Bounding an observable with 2-RDM conditions: 6 electrons in 6 orbitals of the molecule C1=CC2(CC2)[SiH2]1 with its C1–Si bond stretched to 2.70 Å

The molecule C₅H₈Si (SMILES C1=CC2(CC2)[SiH2]1, with its heavy atoms numbered from the left), with its C1–Si bond stretched from 1.89 to 2.70 Å. Bond lengths in Å: C1–C2 1.32; C2–H8 1.09. We keep 6 electrons in 6 atom-centred combinations of RHF/6-31G orbitals, and freeze the other 46. They are 1 = sp(C2→H8), 2 = s(H8), 3 = sp(C1→Si), 4 = sp(Si→C1), 5 = p(C1), 6 = p(C2).

H = Σ h_pq E_pq + ½ Σ (pq|rs)(E_pq E_rs − δ_qr E_ps), where E_pq = a_p†a_q + b_p†b_q, and a and b annihilate up and down electrons. Our bounds are for this finite model, defined by these rounded integrals, with h_pq = h_qp, (pq|rs) = (qp|rs) = (rs|pq) and all others zero. Repulsion integrals under 2 were replaced by their mean field. All energies are in millihartree.
h11 = −2325, h22 = −1797, h33 = −2021, h44 = −1285, h55 = −1956, h66 = −2134, h12 = −411, h13 = 106, h14 = −18, h23 = −20, h24 = −15, h34 = −99, h56 = −116
(11|11) = 824, (11|22) = 499, (11|33) = 294, (11|44) = 183, (11|55) = 314, (11|66) = 620, (22|22) = 815, (22|33) = 207, (22|44) = 139, (22|55) = 222, (22|66) = 376, (33|33) = 645, (33|44) = 265, (33|55) = 538, (33|66) = 304, (44|44) = 406, (44|55) = 223, (44|66) = 193, (55|55) = 599, (55|66) = 330, (66|66) = 614
(12|12) = 14, (13|13) = 3, (15|15) = 2, (16|16) = 70, (26|26) = 4, (34|34) = 8, (35|35) = 48, (45|45) = 2, (56|56) = 6
(11|12) = −3, (11|13) = 14, (11|14) = 13, (11|23) = −6, (11|24) = −2, (11|34) = −2, (11|56) = −22, (22|12) = 19, (22|13) = 6, (22|14) = 7, (22|23) = −8, (22|24) = −8, (22|34) = −2, (22|56) = −7, (33|12) = −8, (33|13) = −2, (33|14) = −2, (33|23) = −2, (33|24) = 4, (33|56) = −14, (44|12) = −4, (44|13) = −2, (44|14) = −3, (44|23) = 2, (44|34) = 6, (55|12) = −7, (55|13) = −3, (55|23) = −2, (55|24) = 3, (55|34) = −6, (55|56) = −13, (66|12) = −13, (66|13) = 5, (66|14) = 8, (66|23) = −4, (66|56) = −14
(13|56) = −2, (15|16) = −7, (15|35) = −3, (16|26) = 3, (16|36) = −2, (16|46) = 3, (35|36) = −3, (35|45) = 2, (35|46) = 2

We want two-sided bounds on A = E41, the bond order between sp(C2→H8) and sp(Si→C1), in the lowest singlet. Which conditions matter for it? The variational 2-RDM (two-electron reduced density matrix) lower bound, or bootstrap, is a semidefinite program. Its unknowns are the one- and two-body moments (expectation values), and it minimizes ⟨H⟩ under conditions that the true state meets. The moments that it finds, the minimizer, need not be those of any state. They can be taken real, and averaged over spin rotations and the changes of orbitals' signs that leave H unchanged. We start with the sum rules ⟨N⟩ = 6, ⟨E_pq N⟩ = 6⟨E_pq⟩ and ⟨S²⟩ = 0, and with ⟨O†O⟩ ≥ 0 for every O that removes two electrons (the P condition), adds two (Q) or moves one (G). To bound A, we minimize ⟨A⟩ or ⟨−A⟩ instead, with the ceiling ⟨H⟩ ≤ −7967.85, which is just above the energy of the trial state. At each step we try further conditions, going on to larger ones, up to a limit, if none gains much. We shortlist them by their results, and from that list keep the cheapest that narrows the range at least half as much as the best. Tables also give the gain in the energy bound.

For orbital 1, say, α1 = a1†a1, β1 = b1†b1, α1′ = 1 − α1, n1 = E11, m1 = 2 − n1, q1 = n1 − 1, S1 is its spin, and s1 projects on single occupation. A configuration lists the number of electrons in each orbital. We compare with a trial state, here the lowest singlet eigenvector, at −7967.853. Its main configurations, with their weights rounded down, are 111111 27.9%, 201111 12.5%, 021111 7.3%, 112011 7.2%, 111120 6.5%, 111102 6.0%. Numbers are computed in floating point unless they are called proved. Proved bounds are rounded outwards. Unproved energies and gains can be off by 1 in their last digit, as we round them so that they add up. Working uses the printed numbers, an expectation value given without working uses the unrounded moments, and a 0 may be a small number rounded.

The trial state has ⟨A⟩ = −0.0059. Adding λA to H, made Hermitian, would change its energy by λ⟨A⟩ − ½χλ² to second order, with χ = 0.688 per hartree. So actual states with a small extra energy g can shift ⟨A⟩ by about √(2χg). P, Q and G bound the energy by −7975.676, which is g = 7.826 below the ceiling, and that suggests a range of ±0.1038. Diagonalizing H + λA for all λ shows that actual singlet states within that g shift it by −0.1045 and +0.1033 at most.

Step 1. The range is −0.1110 to 0.1024, a width of 0.2134. We always look at the end that is further from the trial state's value. Here that is the upper end, the minimizer of ⟨−A⟩. We show a few of the moments, rounded, in units of 10⁻⁵. We mostly pick ones that differ a lot from the trial state's, or that A or a test below depends on.
moment | meaning | trial state | minimizer
q5 | excess electrons in p(C1) | 479 | −1450
q6 | excess electrons in p(C2) | −412 | 1402
q3q5 | excess electrons in sp(C1→Si) times excess electrons in p(C1) | −4029 | −6054
q3q6 | excess electrons in sp(C1→Si) times excess electrons in p(C2) | 3980 | 5898
E31 | an electron from sp(C2→H8) to sp(C1→Si) | −18477 | −21707
E41 | an electron from sp(C2→H8) to sp(Si→C1) | −587 | 10242
E42m2 | an electron from s(H8) to sp(Si→C1), times holes in s(H8) | 9491 | 11750
Against the trial state, the minimizer changes the terms of H that move no electrons by −15.26. Among the others, it saves most on moving an electron from sp(C2→H8) to sp(C1→Si) (−7.21).

In the first two steps we search separately for broken equations ⟨[H, E_pq]⟩ = 0, and may reserve a numbered test for one of them, even if other kinds of test promise more. To find the other numbered tests, we scan thousands of simple inequalities at the minimizer, and pick a few that it breaks, favouring short ones with a large estimated gain.

(1) An eigenstate's energy doesn't change to first order when sp(Si→C1) is rotated into s(H8), so ⟨[H, E24]⟩ = 0. We write out the commutator's largest terms, with the moments as plain numbers, and add the others last.
⟨[H, E24]⟩ = ⟨604 E42 − 676 E42m2 − 423 E41 − 42 E43 − 267 E42n4 + 316 E42q1 + 13 E21m1 + …⟩ = 604(0.20514) − 676(0.1175) − 423(0.10242) − 42(0.83567) − 267(0.09618) + 316(−0.02308) + 13(0.40597) + (−7.828) ≈ −69.471, which is impossible.

Erdahl's T2 condition is ⟨O†O + OO†⟩ ≥ 0 for any sum O of products of a creator followed by two annihilators. The three-body terms cancel.
(2) This tests the amplitude for moving two electrons from sp(C1→Si) and sp(Si→C1) to p(C2) with the T2 operators u = a3†a5a6, v = b3†a5b6 and w = b6†b4a5, writing (u,v) for ⟨u†v + vu†⟩.
(u,u) = ⟨α3′α5α6 + α3α5′α6′⟩ = ⟨α3 − α3α5 − α3α6 + α5α6⟩ = 56797 − 28227 − 28466 + 65 = 169
(v,v) = ⟨β3′α5β6 + β3α5′β6′⟩ = ⟨β3 − β3α5 − β3β6 + α5β6⟩ = 56797 − 24819 − 28466 + 33852 = 37364
(w,w) = ⟨β4α5β6′ + β4′α5′β6⟩ = ⟨β6 + β4α5 − β4β6 − α5β6⟩ = 50701 + 24780 − 23467 − 33852 = 18162
(u,v) = ⟨a3†b6†b3a6⟩ = 3515
(u,w) = ⟨−a6†b6†b4a3⟩ = 2153
(v,w) = 0
For O = 11u − v − w, (O,O) = 121(169) + 37364 + 18162 − 22(3515) − 22(2153) + 2(0) = −48721, which is impossible. The trial state gives 33409.

(3) X = α3 + α5 + β5 + α6 + β6 − 2 takes integer values, so X(X − 1) ≥ 0.
⟨½X(X − 1)⟩ = ⟨3 − 2 α3 − 2 α5 − 2 β5 − 2 α6 − 2 β6 + α3α5 + α3β5 + α3α6 + α3β6 + α5β5 + α5α6 + β5α6 + α5β6 + β5β6 + α6β6⟩ = 300000 − 2(56797) − 2(49275) − 2(49275) − 2(50701) − 2(50701) + 28227 + 24819 + 28466 + 31981 + 15356 + 65 + 33852 + 33852 + 65 + 16763 = −52, which is impossible. The trial state gives 64.

T1 is like T2, but for products of three annihilators. Braces limit O to some orbitals. Three sets in braces give the orbitals for each of O's three factors. Doublet or quartet limits O to that spin. We can ask that a few orbitals have a positive reduced density matrix, with only the electron numbers and spins that the other orbitals can complete. Its higher moments are new unknowns, shared with any other condition on those orbitals. The Brillouin conditions are ⟨[H, E_pq]⟩ = 0, which holds in any eigenstate.
A condition's cost is its number of Lagrange multipliers: one for an equation or inequality, and r(r + 1)/2 for each spin block with r rows, which makes 2034 for P, Q and G.
To search for good orbitals for a type of condition, we estimate the gains of many choices for the end that we look at, solve with up to three of the most promising, and list the best for that end. Other candidates may just take the orbitals of a numbered test. In all we solve with 13 conditions, and list 9.
condition | cost | energy gain | least ⟨A⟩ | greatest ⟨A⟩ | width
(1) alone | 1 | 0.000 | −0.0517 | 0.0467 | 0.0984
Brillouin conditions | 15 | 0.000 | −0.0421 | 0.0321 | 0.0742
T2 on {3,6}†{5}{4,6} | 46 | 0.423 | −0.1086 | 0.1004 | 0.2090
(3) for every choice of orbitals | 60 | 0.002 | −0.1110 | 0.1022 | 0.2132
density matrix of {3,5,6} | 105 | 1.475 | −0.1016 | 0.0926 | 0.1942
quartet T1 | 210 | 1.100 | −0.1034 | 0.0941 | 0.1975
T1 on {1,2,3,4} | 220 | 1.694 | −0.0987 | 0.0882 | 0.1869
T1 on {4,5}{5,6}{2,3,4,5} | 238 | 1.838 | −0.1005 | 0.0912 | 0.1917
quartet T2 on {2,3,4,5}†{3,5,6}{4,5,6} | 300 | 1.421 | −0.1013 | 0.0931 | 0.1944
The Brillouin conditions close 0% of the energy gap, but 65% of the range. We keep (1) alone.

Step 2. We look at the upper end, the minimizer of ⟨−A⟩. The unit is now 10⁻⁴.
moment | meaning | trial state | minimizer
q5 | excess electrons in p(C1) | 48 | −401
q6 | excess electrons in p(C2) | −41 | 392
E31 | an electron from sp(C2→H8) to sp(C1→Si) | −1848 | −2511
E41 | an electron from sp(C2→H8) to sp(Si→C1) | −59 | 467
E31E42 | electrons from sp(C2→H8) to sp(C1→Si) and from s(H8) to sp(Si→C1) | −324 | −649

(4) An eigenstate's energy doesn't change to first order when s(H8) is rotated into sp(C1→Si), so ⟨[H, E32]⟩ = 0.
⟨[H, E32]⟩ = ⟨118 E21 + 419 E31 − 109 E42 − 205 E32q1 − 667 E32 + 18 E43 + 608 E32m2 + …⟩ = 118(0.9325) + 419(−0.2511) − 109(0.238) − 205(0.1175) − 667(0.0322) + 18(0.8216) + 608(0.0171) + 5.77 ≈ −35.73, which is impossible.

(5) This tests the amplitude for moving two electrons from sp(C2→H8) and s(H8) to sp(C1→Si) and sp(Si→C1) with the T1 operators u = a3a4b4, v = a1a2b4 and w = a4a6b6.
(u,u) = ⟨α3α4β4 + α3′α4′β4′⟩ = ⟨1 − α3 − α4 − β4 + α3α4 + α3β4 + α4β4⟩ = 107
(v,v) = ⟨α1α2β4 + α1′α2′β4′⟩ = ⟨1 − α1 − α2 − β4 + α1α2 + α1β4 + α2β4⟩ = 221
(w,w) = ⟨α4α6β6 + α4′α6′β6′⟩ = ⟨1 − α4 − α6 − β6 + α4α6 + α4β6 + α6β6⟩ = 1390
(u,v) = ⟨a3†a4†a2a1⟩ = −162
(u,w) = ⟨−a6†b6†b4a3⟩ = 234
(v,w) = 0
For O = 9u + 6v − w, (O,O) = 81(107) + 36(221) + 1390 + 108(−162) − 18(234) − 12(0) = −3695, which is impossible. The trial state gives 2476.

A triangle inequality says that the probabilities of an occupation pattern on three spin orbitals and of its opposite have a nonnegative sum. The stability condition is ⟨[O†, [H, O]]⟩ ≥ 0 for every combination O of the E_pq, which keeps N and S and so can't lower the energy.
We solve with 16 conditions, and list 10.
condition | cost | energy gain | least ⟨A⟩ | greatest ⟨A⟩ | width
(5) alone | 1 | 0.111 | −0.0517 | 0.0455 | 0.0972
(4) alone | 1 | 0.000 | −0.0489 | 0.0409 | 0.0898
(5) with any coefficients | 6 | 0.182 | −0.0517 | 0.0454 | 0.0971
Brillouin conditions | 15 | 0.000 | −0.0421 | 0.0321 | 0.0742
density matrix of {1,2,4} | 105 | 0.649 | −0.0472 | 0.0419 | 0.0891
T1 on {1,2,3,4} | 220 | 1.694 | −0.0444 | 0.0369 | 0.0813
quartet T2 on {1,2,3,4} | 300 | 1.446 | −0.0450 | 0.0377 | 0.0827
all triangle inequalities | 440 | 0.005 | −0.0516 | 0.0463 | 0.0979
quartet T2 on {1,2,3,4,5}†{3,5,6}{4,5,6} | 465 | 1.853 | −0.0454 | 0.0394 | 0.0848
stability condition | 666 | 0.000 | −0.0517 | 0.0467 | 0.0984
We keep the Brillouin conditions.

Step 3. We look at the upper end, the minimizer of ⟨−A⟩.
moment | meaning | trial state | minimizer
q3q5 | excess electrons in sp(C1→Si) times excess electrons in p(C1) | −403 | −680
S1·S6 | spin correlation of sp(C2→H8) and p(C2) | 183 | 349
S3·S6 | spin correlation of sp(C1→Si) and p(C2) | −425 | −602
E31 | an electron from sp(C2→H8) to sp(C1→Si) | −1848 | −1983
E41 | an electron from sp(C2→H8) to sp(Si→C1) | −59 | 321

(6) X = α3 + α5 + α6 − 1 takes integer values, so X(X − 1) ≥ 0.
⟨½X(X − 1)⟩ = ⟨1 − α3 − α5 − α6 + α3α5 + α3α6 + α5α6⟩ = 10000 − 5568 − 4958 − 5035 + 2773 + 2760 + 17 = −11, which is impossible. The trial state gives 5.4.

(7) This tests the amplitude for moving an electron from s(H8) to sp(C1→Si) with the T1 operators u = a1a2b6, v = a1a3b6 and w = b1a2a6.
(u,u) = ⟨α1α2β6 + α1′α2′β6′⟩ = ⟨1 − α1 − α2 − β6 + α1α2 + α1β6 + α2β6⟩ = 65
(v,v) = ⟨α1α3β6 + α1′α3′β6′⟩ = ⟨1 − α1 − α3 − β6 + α1α3 + α1β6 + α3β6⟩ = 2483
(w,w) = ⟨β1α2α6 + β1′α2′α6′⟩ = ⟨1 − β1 − α2 − α6 + β1α2 + β1α6 + α2α6⟩ = 2707
(u,v) = ⟨−a3†a2 + a3†a2α1 + a3†a2β6⟩ = 411
(u,w) = ⟨−a1†b6†b1a6⟩ = 233
(v,w) = 0
For O = 12u − 2v − w, (O,O) = 144(65) + 4(2483) + 2707 − 48(411) − 24(233) + 4(0) = −3321, which is impossible. The trial state gives 1669.

T2′ extends T2 by letting each of its two squares add its own single annihilators, on any of the same orbitals, to O.
We solve with 17 conditions, and list 10.
condition | cost | energy gain | least ⟨A⟩ | greatest ⟨A⟩ | width
(7) alone | 1 | 0.433 | −0.0396 | 0.0310 | 0.0706
(7) with any coefficients | 6 | 0.530 | −0.0396 | 0.0310 | 0.0706
quartet T2 on {3,5,6} | 45 | 0.660 | −0.0408 | 0.0310 | 0.0718
density matrix of {3,5,6} | 105 | 1.476 | −0.0395 | 0.0295 | 0.0690
T2 on {1,2,3,4}†{5,6}{5,6} | 146 | 1.561 | −0.0377 | 0.0274 | 0.0651
density matrices of {1,2,4}, {1,5,6} and {3,5,6} | 315 | 2.212 | −0.0350 | 0.0269 | 0.0619
T2′ on {3,5,6} | 606 | 1.174 | −0.0403 | 0.0302 | 0.0705
T2 on {1,2,3,4}†{4,5,6}{4,5,6} | 744 | 1.593 | −0.0376 | 0.0273 | 0.0649
T1 on {1,2,3,4,6} | 875 | 3.339 | −0.0299 | 0.0188 | 0.0487
T2′ on {1,3,4,5}†{5,6}{1,3,6} | 1695 | 1.902 | −0.0360 | 0.0258 | 0.0618
We keep T1 on {1,2,3,4,6}.

Step 4. We look at the upper end, the minimizer of ⟨−A⟩.
moment | meaning | trial state | minimizer
s5 | p(C1) singly occupied | 6781 | 6709
S2·S5 | spin correlation of s(H8) and p(C1) | 186 | 267
S2·S6 | spin correlation of s(H8) and p(C2) | −200 | −281
E31 | an electron from sp(C2→H8) to sp(C1→Si) | −1848 | −1948
E41 | an electron from sp(C2→H8) to sp(Si→C1) | −59 | 188

(8) This tests the spins and occupations of sp(C1→Si), p(C1) and p(C2) with the T2 operators u = b5†a5a6, v = b2†a2a6 and w = b3†a3a6.
(u,u) = ⟨α5β5′α6 + α5′β5α6′⟩ = ⟨β5 − α5β5 + α5α6 − β5α6⟩ = 4995 − 1640 + 13 − 3351 = 17
(v,v) = ⟨α2β2′α6 + α2′β2α6′⟩ = ⟨β2 − α2β2 + α2α6 − β2α6⟩ = 4479 − 1533 + 2188 − 2375 = 2759
(w,w) = ⟨α3β3′α6 + α3′β3α6′⟩ = ⟨β3 − α3β3 + α3α6 − β3α6⟩ = 5534 − 1989 + 2741 − 3071 = 3215
(u,v) = ⟨−a2†b5†b2a5⟩ = 178
(u,w) = ⟨−a3†b5†b3a5⟩ = 316
(v,w) = ⟨−a2†b3†b2a3⟩ = 64
For O = 13u − v − w, (O,O) = 169(17) + 2759 + 3215 − 26(178) − 26(316) + 2(64) = −3869, which is impossible. The trial state gives 2764.

We solve with 15 conditions, and list 9.
condition | cost | energy gain | least ⟨A⟩ | greatest ⟨A⟩ | width
(8) alone | 1 | 0.092 | −0.0294 | 0.0185 | 0.0479
T2 on {5,6}†{3,4}{5,6} | 172 | 0.615 | −0.0282 | 0.0175 | 0.0457
T2 on {2,3,5}†{6}{2,3,5} | 216 | 0.237 | −0.0292 | 0.0183 | 0.0475
density matrices of {1,5,6}, {2,5,6}, {3,5,6} and {4,5,6} | 420 | 1.047 | −0.0272 | 0.0167 | 0.0439
stability condition | 666 | 0.000 | −0.0299 | 0.0188 | 0.0487
density matrix of {1,3,5,6} | 860 | 2.184 | −0.0233 | 0.0125 | 0.0358
T1 on {1,3,4,5,6} | 875 | 1.462 | −0.0247 | 0.0143 | 0.0390
density matrices of {1,3,5,6} and {3,4,5,6} | 1720 | 2.522 | −0.0217 | 0.0114 | 0.0331
T2′ on {3,4,5,6}†{3,5,6}{4,5,6} | 2380 | 1.158 | −0.0267 | 0.0160 | 0.0427
We keep the density matrix of {1,3,5,6}.

Step 5. We look at the upper end, the minimizer of ⟨−A⟩.
moment | meaning | trial state | minimizer
S1·S5 | spin correlation of sp(C2→H8) and p(C1) | −193 | −240
S1·S6 | spin correlation of sp(C2→H8) and p(C2) | 183 | 229
E31 | an electron from sp(C2→H8) to sp(C1→Si) | −1848 | −1939
E41 | an electron from sp(C2→H8) to sp(Si→C1) | −59 | 125
E41q5 | an electron from sp(C2→H8) to sp(Si→C1), times excess electrons in p(C1) | −128 | −305

(9) This tests the amplitude for moving two electrons from sp(C1→Si) and sp(Si→C1) to p(C1) and p(C2) with the T1 operators u = a1a3a4, v = a1a5a6 and w = a4a5a6.
(u,u) = ⟨α1α3α4 + α1′α3′α4′⟩ = ⟨1 − α1 − α3 − α4 + α1α3 + α1α4 + α3α4⟩ = 19
(v,v) = ⟨α1α5α6 + α1′α5′α6′⟩ = ⟨1 − α1 − α5 − α6 + α1α5 + α1α6 + α5α6⟩ = 24
(w,w) = ⟨α4α5α6 + α4′α5′α6′⟩ = ⟨1 − α4 − α5 − α6 + α4α5 + α4α6 + α5α6⟩ = 12
(u,v) = ⟨a5†a6†a4a3⟩ = −22
(u,w) = ⟨a5†a6†a3a1⟩ = −11
(v,w) = ⟨−a4†a1 + a4†a1α5 + a4†a1α6⟩ = −8
For O = u + v + w, (O,O) = 19 + 24 + 12 + 2(−22) + 2(−11) + 2(−8) = −27, which is impossible. The trial state gives 20.1.

We solve with 20 conditions, and list 10. From a long list like this one we also drop some at random, but never the best of all for that end.
condition | cost | energy gain | least ⟨A⟩ | greatest ⟨A⟩ | width
(9) alone | 1 | 0.012 | −0.0233 | 0.0124 | 0.0357
(9) with any coefficients | 6 | 0.025 | −0.0232 | 0.0124 | 0.0356
T1 on {3,4}{5,6}{1,2,3,4} | 355 | 0.484 | −0.0206 | 0.0089 | 0.0295
density matrices of {1,2,3}, {1,2,4}, {1,2,5} and {1,2,6} | 420 | 0.191 | −0.0223 | 0.0118 | 0.0341
T2 on {1,2,3} | 423 | 0.001 | −0.0232 | 0.0125 | 0.0357
density matrix of {1,2,3,4} | 860 | 0.895 | −0.0189 | 0.0069 | 0.0258
T2 on {1,2,3,4}†{5,6}{1,3,4} | 1476 | 0.323 | −0.0214 | 0.0099 | 0.0313
all of T1 | 2695 | 1.306 | −0.0167 | 0.0048 | 0.0215
quartet T2 on {1,3,4,5,6}†{1,3,4,5,6}{2,3,4,5,6} | 2850 | 0.960 | −0.0177 | 0.0069 | 0.0246
T2 on {1,3,4,5,6}†{3,4,5,6}{3,4,5,6} | 3705 | 0.223 | −0.0217 | 0.0110 | 0.0327
We keep the density matrix of {1,2,3,4}.

Step 6. We look at the lower end, the minimizer of ⟨A⟩.
moment | meaning | trial state | minimizer
S1·S4 | spin correlation of sp(C2→H8) and sp(Si→C1) | 85 | 54
S2·S3 | spin correlation of s(H8) and sp(C1→Si) | 93 | 51
E32 | an electron from s(H8) to sp(C1→Si) | 491 | 541
E41 | an electron from sp(C2→H8) to sp(Si→C1) | −59 | −189
E65q2 | an electron from p(C1) to p(C2), times excess electrons in s(H8) | −956 | −869

(10) This tests the amplitude for moving two electrons from sp(C2→H8) and p(C1) to sp(C1→Si) and p(C2) with the T2 operators u = b6†a1a2, v = b5†a1a2 and w = b5†a2a3.
(u,u) = ⟨α1α2β6′ + α1′α2′β6⟩ = ⟨β6 + α1α2 − α1β6 − α2β6⟩ = 109
(v,v) = ⟨α1α2β5′ + α1′α2′β5⟩ = ⟨β5 + α1α2 − α1β5 − α2β5⟩ = 80
(w,w) = ⟨α2α3β5′ + α2′α3′β5⟩ = ⟨β5 + α2α3 − α2β5 − α3β5⟩ = 2870
(u,v) = ⟨b6†b5 − b6†b5α1 − b6†b5α2⟩ = −61
(u,w) = ⟨a3†b6†b5a1⟩ = −522
(v,w) = ⟨−a3†a1α2 + a3†a1β5⟩ = 58
For O = 6u + 3v + w, (O,O) = 36(109) + 9(80) + 2870 + 36(−61) + 12(−522) + 6(58) = −598, which is impossible. The trial state gives 682.

We solve with 19 conditions, and list 10.
condition | cost | energy gain | least ⟨A⟩ | greatest ⟨A⟩ | width
(10) alone | 1 | 0.019 | −0.0188 | 0.0069 | 0.0257
(10) with any coefficients | 6 | 0.024 | −0.0188 | 0.0069 | 0.0257
density matrix of {1,2,6} | 105 | 0.005 | −0.0188 | 0.0068 | 0.0256
T2 on {5,6}†{3,4}{1,2,4} | 308 | 0.157 | −0.0182 | 0.0060 | 0.0242
density matrices of {1,2,5}, {1,2,6}, {1,4,5} and {1,4,6} | 420 | 0.005 | −0.0188 | 0.0068 | 0.0256
T2′ on {1,2,3} | 606 | 0.000 | −0.0189 | 0.0069 | 0.0258
density matrix of {1,2,3,5} | 860 | 0.584 | −0.0160 | 0.0037 | 0.0197
all of T1 | 2695 | 0.687 | −0.0147 | 0.0032 | 0.0179
T2′ on {1,2,3,4,5,6}†{4,6}{3,4,5,6} | 4035 | 0.166 | −0.0180 | 0.0061 | 0.0241
quartet T2 | 4095 | 0.530 | −0.0153 | 0.0040 | 0.0193
We keep the density matrix of {1,2,3,5}.

For comparison, we add whole conditions to P, Q and G in place of ours.
condition | cost | energy gap | width | width with the Brillouin conditions too
all of T1 | 2695 | 1.363 | 0.0872 | 0.0242
all of T2′ | 30201 | 0.276 | 0.0393 | 0.0099

For the conditions that we kept, the Lagrange multipliers write A and −A as constants plus terms with nonnegative expectation values (sum-of-squares certificates, too long to print). Rounding them and the trial state, checking in exact arithmetic and rounding the result outwards proves −0.0160 ≤ ⟨A⟩ ≤ 0.0037.